Glauber dynamics of the Ising antiferromagnet in a field on the honeycomb lattice

Every site of the honeycomb lattice (each site has 3 neighbours) has a spin + or −. A configuration's weight has a factor 3/5 per bond with equal spins and 2 per +. At rate 1 each site is redrawn given the rest. Bound the generator's least nonzero decay rate Δ, for all large periodic systems whose sides are multiples of 6 cells.

All bounds and ranges are rounded outwards (lower limits down, upper ones up). The percentage width comes from the printed bounds.

Dobrushin's bound. A one-site difference between two coupled copies heals at rate 1. It spreads to a neighbour no faster than its influence, the total variation by which it changes that neighbour's law. So Δ ≥ 1 − Σ influence. Throughout, outside neighbours are treated as independent, even if shared or adjacent, which only adds cases. A site's law, as one neighbour (the partner) changes, with one row for each value of its odds:
other neighbours | odds +:− without the partner | P(+) if the partner is +, − | influence
++ | 18:25 | 54/179, 6/11 | 480/1969
+− | 2:1 | 6/11, 10/13 | 32/143
−− | 50:9 | 10/13, 250/277 | 480/3601
With the largest influences rounded up, 1 − (3·0.2438) gives Δ ≥ 0.2686.

Pairs. Minus the generator is a sum H of projectors hₓ = 1 − (conditional average over site x), which commute unless adjacent, so H² ≥ H + Σ{h,h′} over bonds. Also {h,h′} ≥ −c(h + h′), with c the two sites' maximal correlation given the rest. The largest distinct values:
their odds without each other | joint weights | c²
18:25, 18:25 | [[324,750], [750,625]] | 360000²/(1074·1375·1074·1375) = 0.0594
So the largest c equals the largest influence, and this gains nothing on Dobrushin.

The coefficient of h may depend on the other sites, which h leaves alone. An exact check shows {h,h′} + ah + a′h′ ≥ 0 with these a, listed by the site's odds without its partner, for partner +, −:
18:25 → 0.23, 0.26; 50:9 → 0.13, 0.23; 2:1 → 0.21, 0.28
Over its bonds, a site's a add up to 3·0.23 = 0.69 amid +++; 0.26 + 2·0.21 = 0.68 amid ++−; 0.13 + 2·0.28 = 0.69 amid +−−; 3·0.23 = 0.69 amid −−−. The largest possible sum is 0.69, so Δ ≥ 0.31.

Clusters. A semidefinite program shares the products in H² among the bonds and the connected sets of k sites, so that each set's Σb{h,h′} + Σah is ≥ 0 for every boundary. Then Δ ≥ 1 − Σa, summed over the sets that contain a site.
k | shapes | boundary cases | Δ ≥ (each a constant) | Δ ≥ (each a depends on the neighbours) | unknowns in the latter | seconds
2 | 1 | 6 | 0.2686 | 0.334 | 6 | 0.01
3 | 1 | 18 | 0.286 | 0.345 | 20 | 0.02
4 | 2 | 37 | 0.335 | 0.350 | 36 | 0.2
5 | 2 | 84 | 0.338 | 0.352 | 65 | 2
Without the positive products of non-neighbours, k = 5 gives 0.345.

Upper bound. Δ ≤ ⟨H²⟩/⟨H⟩ for any test function. Take Σεₓuₓ, with u = 1, −1 on +, − and ε alternating in sign. With dₓ = hₓuₓ, the ratio is 1 + 2Σ_bonds Re(ε*ε′)⟨dd′⟩/Σ_sites |ε|²⟨d²⟩. Each average lies between its extremes over all boundary conditions of a surrounding patch:
patch | ⟨d²⟩ | ⟨dd′⟩ | Δ ≤
6 sites (<0.01 s) | 0.712 to 0.882 | 0.145 to 0.208 | 0.507
10 sites (0.01 s) | 0.75 to 0.857 | 0.154 to 0.197 | 0.461
14 sites (0.01 s) | 0.779 to 0.846 | 0.162 to 0.184 | 0.426
20 sites (0.2 s) | 0.802 to 0.838 | 0.167 to 0.181 | 0.403
Per cell, the last is 1 + (−6·0.167)/(2·0.838). So 0.352 ≤ Δ ≤ 0.403, a width of 13% of the upper bound.